Exactly solvable pieces for the mixed-spin (1/2, 2) Heisenberg model on the rhombus-decorated triangular lattice

Spins 1/2 (A sites) and 2 (B sites) sit on the infinite triangular lattice with every bond replaced by two paths of two bonds. Its 2D cell has seven sites (A, B1 to B6), and B1(1,−1) is B1 shifted by (1,−1) cells. Each cell's twelve bonds are equivalent, with J = 1: A–B1, A–B1(1,−1), A–B2, A–B2(0,−1), A–B3, A–B3(−1,0), A–B4, A–B4(−1,1), A–B5, A–B5(0,1), A–B6, A–B6(1,0).
H = Σ J Sᵢ·Sⱼ counts each bond once, with ħ = 1. Bound the ground-state energy per site, e.

Decimal bounds are rounded outwards (lower ones down, upper ones up). Gaps and percentages come from the printed numbers.

Let c be the mean of ⟨S·S⟩ over the bonds. There are 12/7 bonds per site, so e = (12/7)c. An operator inequality on a small piece, averaged over its symmetry copies, constrains c in any state. Minimizing e under such constraints gives a lower bound. A piece's sites are numbered as listed, and a sum of spins shares its letter with its quantum number.

Single bonds allow −3/2 ≤ c ≤ 1 for spins 1/2 and 2, so e ≥ −18/7, with the optimum c = −3/2.

Stars.
(a) On the twelve-arm star {A, B1, B2, B3, B4, B5, B6, B2(0,−1), B3(−1,0), B5(0,1), B6(1,0), B1(1,−1), B4(−1,1)}, K = S₂+…+S₁₃ and T = S₁+K give S₁·K = (1/2)T(T+1) − (1/2)K(K+1) − 3/8, with minimum −25/2 at (K, T) = (24, 47/2) (next −12 at (23, 45/2), then −23/2 at (22, 43/2)). Its twelve bonds give 12c ≥ −25/2, which the last optimum's −18 violates.
By (a), e = (1/7)(12c) ≥ −25/14, now at c = −25/24.

Complete multipartite pieces.
(b) On the square {A, A(1,0), B3, B6(1,0)} (opposite corners first), K = S₁+S₂, L = S₃+S₄ and T = K+L give K·L = (1/2)T(T+1) − (1/2)L(L+1) − (1/2)K(K+1), with minimum −5 at (K, L, T) = (1, 4, 3) (next −4 at (1, 3, 2)). Its four bonds give 4c ≥ −5, which the last optimum's −25/6 satisfies.
They gain nothing, as c = −25/24 still satisfies the one inequality kept for these pieces.

Trial states give upper bounds.
Put B1, B2, B3, B4, B5 and B6 down and A up in every cell. Then 12 of 12 bonds are antiparallel, so c = −1 and e ≤ −12/7 < −1.7142.
On each antiparallel bond, with i up and j down, now apply exp(−2iθ SˣᵢSʸⱼ), and write s = sin θ, u = cos θ. These gates commute, and a partner of spin S shortens a site's mean spin by u^(2S). Summing 2S over a site's partners gives m = 48 (A) and 2 (B1, B2, B3, B4, B5, B6). With g = uᵐ⁻¹, a gated bond's ⟨S·S⟩ is multiplied by gᵢgⱼ + s(gᵢ + gⱼ):
  c = −u⁴⁸ − su − su⁴⁷
At s = 0.04, c ≈ −1.0408 and e ≤ −1.7842.

Each row keeps the pieces above it, except in the last column. Gaps run from the exact fractions above to the −1.7842 of the gated state, relative to its magnitude.
pieces added | inequalities kept for these pieces (the strongest for each left side) | e ≥ | gap | e ≥ from these and single bonds
single bonds | 2 | −2.5715 | 44% | −2.5715
stars | 1 | −1.7858 | 0.085% | −1.7858
complete multipartite pieces | 1 | −1.7858 | 0.085% | −2.1429
The last column also rests on:
  for complete multipartite pieces, e = (3/7)(4c) ≥ −15/7

So −1.7858 ≤ e ≤ −1.7842.